Hydrogen at the focus of a hard half spheroid

Let r₁ and r₂ be the distances from z = −2 and z = 2 on the axis. An electron is kept to r₁ + r₂ < 8 and z > 0, with ψ = 0 on the boundary and H = −½∇² − 1/r₂, in atomic units. Enclose E, the lowest level with L_z = 1, in the 3D continuum.

Bounds are rounded outwards (lower ones down, upper ones up), as are the least and greatest ratios before they are added. Gaps come from the printed numbers.

Removing the wall gives E ≥ −1/8. The ball of radius 2 about the nucleus fits inside, so a local-energy bound in it gives E ≤ 1.577. The ball of radius 4 contains the cavity, so a local-energy bound in it gives E ≥ 0.1435.

With ξ, η = (r₁ ± r₂)/4 and ψ = (x + iy) f(ξ)g(η), 2r₁r₂(H − ε)ψ/ψ = α(ξ) + β(η), where
  αf = (1 − ξ²)f″ − 4ξf′ − (8εξ² + 4ξ)f,
  βg = (η² − 1)g″ + 4ηg′ + (8εη² − 4η)g.
For positive f and g that vanish at the wall, min α + min β ≥ 0 proves E ≥ ε, and max α + max β ≤ 0 proves E ≤ ε, since (H − ε)ψ/ψ then has one sign (Barta). Put ξ = 1 + t in f and η = 1 − t in g, with derivatives in t from now on. When a quotient's numerator and denominator are expanded in t^j(1 − t)^(n − j), it is a weighted mean of the ratios of their coefficients.

At ε = 0.58:
  αf = −(2t + t²)f″ − (4 + 4t)f′ − (8.64 + 13.28t + 4.64t²)f, and a finite α needs f″(1) = −(8/3)f′(1),
  f = (1 − t)(27 − 9t − 12t² + 7t³ − t⁴) = 27 − 36t − 3t² + 19t³ − 8t⁴ + t⁵,
  α = (−89.28 + 43.2t − 4.08t² + 16.64t³ + 11.36t⁴ − 19.2t⁵ + 4.64t⁶)/(27 − 9t − 12t² + 7t³ − t⁴),
  with ratios −89.28/27 ≈ −3.307, −492.48/153 ≈ −3.219, −1127.28/348 ≈ −3.239, −1353.28/409 ≈ −3.309, −870.4/263 ≈ −3.310, −282.56/88 ≈ −3.211, −36.72/12 ≈ −3.060.
  βg = −(2t − t²)g″ − (4 − 4t)g′ + (0.64 − 5.28t + 4.64t²)g, and a finite β needs g″(1) = 0,
  g = (1 − t)(10 + 3t − 2t² − t³ + t⁴) = 10 − 7t − 5t² + t³ + 2t⁴ − t⁵,
  β = (34.4 + 9.12t + 15.28t² − 52.16t³ + 36.64t⁴ − 9.92t⁵ + 4.64t⁶)/(10 + 3t − 2t² − t³ + t⁴),
  with ratios 34.4/10 ≈ 3.440, 215.52/63 ≈ 3.421, 576.88/163 ≈ 3.539, 788.16/221 ≈ 3.566, 579.04/166 ≈ 3.488, 220/66 ≈ 3.333, 38/11 ≈ 3.455.
Since −3.31 + 3.33 > 0, E ≥ 0.58.

At ε = 0.62:
  αf = −(2t + t²)f″ − (4 + 4t)f′ − (8.96 + 13.92t + 4.96t²)f,
  f = (1 − t)(26 − 6t − 15t² + 8t³ − t⁴) = 26 − 32t − 9t² + 23t³ − 9t⁴ + t⁵,
  α = (−104.96 + 55.84t − 9.04t² + 14.88t³ + 12t⁴ − 25.76t⁵ + 4.96t⁶)/(26 − 6t − 15t² + 8t³ − t⁴),
  with ratios −104.96/26 ≈ −4.0369, −573.92/150 ≈ −3.8261, −1304.24/345 ≈ −3.7804, −1562.08/408 ≈ −3.8286, −1013.6/263 ≈ −3.8540, −343.84/88 ≈ −3.9073, −52.08/12 ≈ −4.3400.
  βg = −(2t − t²)g″ − (4 − 4t)g′ + (0.96 − 5.92t + 4.96t²)g,
  g = (1 − t)(8 + 3t − 2t² − t³ + t⁴) = 8 − 5t − 5t² + t³ + 2t⁴ − t⁵,
  β = (27.68 + 15.52t + 6t² − 50.24t³ + 36.96t⁴ − 10.88t⁵ + 4.96t⁶)/(8 + 3t − 2t² − t³ + t⁴),
  with ratios 27.68/8 ≈ 3.4600, 181.6/51 ≈ 3.5608, 498.8/133 ≈ 3.7504, 682.56/181 ≈ 3.7710, 492.64/136 ≈ 3.6224, 180/54 ≈ 3.3333, 30/9 ≈ 3.3333.
Since −3.780 + 3.772 < 0, E ≤ 0.62.

Polynomials fitted to flatten α and β do better, and are checked exactly. Numerical solutions guide the fits and each ε. The ranges are taken at ε ≈ E, and gaps are relative to the rise 0.724 above the free level. Degree 2 gave no enclosure.
degree | range of α | range of β | lower | upper | relative gap | seconds
3 | 2.3 | 1.0 | 0.50 | 0.92 | 0.58 | 0.1
4 | 0.24 | 0.31 | 0.575 | 0.624 | 0.068 | 0.1
6 | 0.0022 | 0.013 | 0.5980 | 0.5993 | 0.0018 | 0.1
8 | 1.7e-5 | 6.4e-4 | 0.598604 | 0.598661 | 7.9e-5 | 0.2
11 | 7.7e-9 | 5.6e-6 | 0.59863190 | 0.59863240 | 6.9e-7 | 0.2
15 | 1.1e-12 | 8.6e-9 | 0.59863214904 | 0.59863214980 | 1.0e-9 | 0.2
α and β approach the separation constants −3.543 and 3.543 (uncertified).

Scaling the wall and both foci together:
focus's z | lower | upper
1.4 | 1.62528 | 1.62529
1.8 | 0.82137 | 0.82138
2 | 0.59863 | 0.59864
2.8 | 0.16509 | 0.16510